The best shape of cluster for the t–J model on the Tasaki square lattice at n = 4/9

Spin-½ electrons move on an infinite two-dimensional lattice with sites A, B and C in each cell, and the operators c are projected so that no site is doubly occupied. Each cell's bonds, with the far end's cell offset in brackets, are of two types:
  α (base): A–A(1,0), A–A(0,1), with t = −1, J = 1
  β (teeth): A–B, A–C, B–A(1,0), C–A(0,1), with t = −0.7, J = 0.49
Coordination numbers are 8 for A, and 2 for B and C.

  H = Σ_bonds [−t T_ij + J(S_i·S_j − (1/4) n_i n_j)],

with T_ij = Σ_σ (c†_iσ c_jσ + h.c.), n_i = n_i↑ + n_i↓ and S_i the spin at i. There are n = 4/9 electrons per site, or 4/3 per cell, and e is the ground-state energy per site.

Which of these clusters of five sites gives the highest lower bound on e? Sites are named by position, so B10 is site B of cell (1,0).
  (a) A01 C01 C10 A11 C11
  (b) A01 C10 A11 C11 A21
  (c) A01 A10 A11 B11 A12
  (d) A00 B00 C00 A01 B01
  (e) A01 B01 C10 A11 C11
  (f) A01 B01 A10 A11 A12
  (g) A00 A01 C01 A10 A11
  (h) A00 B00 C00 A01 A10
  (i) A00 B00 A01 A10 A11

Bounds are rounded outwards (lower ones down, upper ones up), and a tiny safety margin can shift even round values. Gaps come from the printed numbers.

Averaging a ground state over the lattice's symmetries keeps its energy and gives equivalent terms equal means. The equivalent sites are B ~ C. So if a cluster operator h has the same total coefficient, for each type of term, as one cell of H − μ Σ n_i, then 3e − (4/3)μ = ⟨h⟩, which is at least the lowest level λ of h over all sectors of particle number and Sᶻ. Each bound has its own best μ, and a cluster's means refer to a mixture of the lowest states of h with the right density. A cell has two α bonds and four β bonds, so with the sites numbered as listed, equal weights are:
cluster | bonds | shape | weight of a bond (α, β) | of a site (A, B)
(a) | α 14, β 12 34 45 | tree | 2, 4/3 | 1/2, 2/3
(b) | α 13 35, β 23 34 | star | 1, 2 | 1/3, 1
(c) | α 13 23 35, β 34 | star | 2/3, 4 | 1/4, 2
(d) | α 14, β 12 13 34 45 | triangle, two dangling sites | 2, 1 | 1/2, 2/3
(e) | α 14, β 12 24 34 45 | triangle, two dangling sites | 2, 1 | 1/2, 2/3
(f) | α 14 34 45, β 12 24 | triangle, two dangling sites | 2/3, 2 | 1/4, 2
(g) | α 12 14 25 45, β 23 | 4-ring, one dangling site | 1/2, 4 | 1/4, 2
(h) | α 14 15, β 12 13 25 34 | two triangles | 1, 1 | 1/3, 1
(i) | α 13 14 35 45, β 12 24 | triangle, 4-ring | 1/2, 2 | 1/4, 2

Upper bounds come from trial states. Uncorrelated sites, filled at random, have energy −44/675. A Fermi sea with one fixed spin direction on each site (a net spin of 0.22 per site) gives e ≤ −0.5587. Separate strips holding 8/9 of the bonds, in matrix-product states of bond dimension 120, give e ≤ −0.6637. A gap is the distance from a lower bound to −0.6637, relative to the energy −44/675 + 0.6637 ≈ 0.5985 gained over the uncorrelated sites.

Each bound is at its best μ. N lists the particle numbers in one optimal mixture, with uncertified probabilities.
cluster | equal weights | optimized weights | gap | N | seconds
(a) | −1.2346 | −1.2279 | 94% | 2 (0.68), 3 (0.32) | <0.1
(b) | −1.1566 | −1.1534 | 82% | 2 (0.49), 3 (0.51) | 0.1
(c) | −1.2478 | −1.2248 | 94% | 2 (0.61), 4 (0.39) | 0.1
(d) | −1.0508 | −0.9441 | 47% | 2 (0.69), 3 (0.21), 4 (0.10) | 0.1
(e) | −1.0439 | −0.9381 | 46% | 2 (0.76), 3 (0.08), 4 (0.16) | 0.1
(f) | −1.0744 | −0.9398 | 46% | 2 (0.13), 3 (0.12), 4 (0.75) | 0.1
(g) | −1.2940 | −1.2446 | 97% | 2 (0.367), 3 (0.406), 4 (0.227) | <0.1
(h) | −0.9445 | −0.9002 | 40% | 2 (0.12), 3 (0.85), 4 (0.03) | <0.1
(i) | −1.0615 | −0.9502 | 48% | 2 (0.03), 3 (0.24), 4 (0.73) | <0.1

Cluster (h) is best either way. Reweighting helps (f) most, by 0.1346.

The weights of (g), at μ = −0.89, round to
  h = 1.84(T_12 + T_25)/2 + 0.16(T_14 + T_45)/2 + 2.8 T_23 + 0.74(S_1·S_2 + S_2·S_5)/2 + 1.26(S_1·S_4 + S_4·S_5)/2 + 1.96 S_2·S_3 − 1.62(n_1 n_2 + n_2 n_5)/2 + 1.12(n_1 n_4 + n_4 n_5)/2 − 0.49 n_2 n_3 + 0.32(n_1 + n_5)/2 + 1.05 n_2 − 0.48 n_4 + 1.78 n_3.
With 0, 1, 2, … electrons the lowest levels are about 0.00, −1.90, −2.549, −2.549, −2.545, −0.45. The proved minimum gives e ≥ [−2.5487 − 0.89 × 4/3]/3 ≥ −1.2452. A separate certificate, not shown, has less rounded coefficients, and its own minimum over all particle numbers gives −1.2446.

The weights of (e), at μ = −0.22, round to
  h = 2 T_14 + 1.04 T_12 + 1.22 T_24 + 0.54(T_34 + T_45)/2 + 2 S_1·S_4 + 0.79 S_1·S_2 + 1.12 S_2·S_4 + 0.05(S_3·S_4 + S_4·S_5)/2 − 0.5 n_1 n_4 − 0.78 n_1 n_2 + 0.29(n_3 n_4 + n_4 n_5)/2 + 0.73 n_1 − 0.51 n_4 + 0.72 n_2 − 0.28(n_3 + n_5)/2.
The levels are about 0.00, −2.10, −2.522, −2.516, −2.518, −1.85. The proved minimum gives e ≥ [−2.5220 − 0.22 × 4/3]/3 ≥ −0.9385. A separate certificate with less rounded coefficients gives −0.9381.

For (h), at μ = −0.32, h is the sum over rows of the coefficient times the average of the operators.
operators | equal share | mean at equal shares (uncertified) | optimized coefficient, rounded
T_ij on β bonds, total 2.8:
  T_12, T_13 | 1/2 | −0.31 | 1.57
  T_25, T_34 | 1/2 | −0.71 | 1.23
S_i·S_j on β bonds, total 1.96:
  S_1·S_2, S_1·S_3 | 1/2 | −0.05 | 0.89
  S_2·S_5, S_3·S_4 | 1/2 | 0.01 | 1.07
n_i n_j on β bonds, total −0.49:
  n_1 n_2, n_1 n_3 | 1/2 | 0.18 | 1.27
  n_2 n_5, n_3 n_4 | 1/2 | 0.07 | −1.76
n_i on A, total 0.32:
  n_1 | 1/3 | 0.88 | −0.94
  n_4, n_5 | 2/3 | 0.81 | 1.26
The terms that leave no choice add 2(T_14 + T_15)/2 + 2(S_1·S_4 + S_1·S_5)/2 − 0.5(n_1 n_4 + n_1 n_5)/2 + 0.64(n_2 + n_3)/2.
The levels are about 0.00, −1.98, −2.275, −2.274, −2.267, −1.29. The proved minimum gives e ≥ [−2.2751 − 0.32 × 4/3]/3 ≥ −0.9006. A separate certificate with less rounded coefficients gives −0.9002. Equal weights let ⟨T_12⟩ exceed ⟨T_25⟩ by 0.40, and the optimum brings both to about −0.43.

The gap 0.2365 of (h) splits among the terms of H by the difference of their uncertified means:
term | coefficient per site | mean in the bound | in the best trial state | part of the gap
T_ij on α bonds | 2/3 | −0.196 | −0.140 | 0.037
T_ij on β bonds | 14/15 | −0.433 | −0.380 | 0.049
S_i·S_j on α bonds | 2/3 | −0.340 | −0.114 | 0.151
n_i n_j on α bonds | −1/6 | 0.604 | 0.512 | 0.015
S_i·S_j on β bonds | 49/75 | −0.022 | −0.038 | −0.010
n_i n_j on β bonds | −49/300 | 0.148 | 0.179 | −0.005

Two shapes can share H, each adding its own λ. Pairing (h) with (f) gives −0.8872, with (c) −0.8876, with (i) −0.8913 and with (g) −0.8929, and pairing it with (a), (b), (d) or (e) gains nothing at this precision.

Result: −0.8872 ≤ e ≤ −0.6637, a gap of 37%. The lower bound comes from pairing (h) with (f), by a separate certificate that is not shown. The best mean-field energy found, −0.5587, is too high by 0.1050 to 0.3285.

With J tripled, the optimized bounds become (a) −2.2582, (b) −1.8601, (c) −1.8680, (d) −2.1821, (e) −2.1654, (f) −1.7255, (g) −2.0045, (h) −1.7621 and (i) −1.8501, so now (f) is best.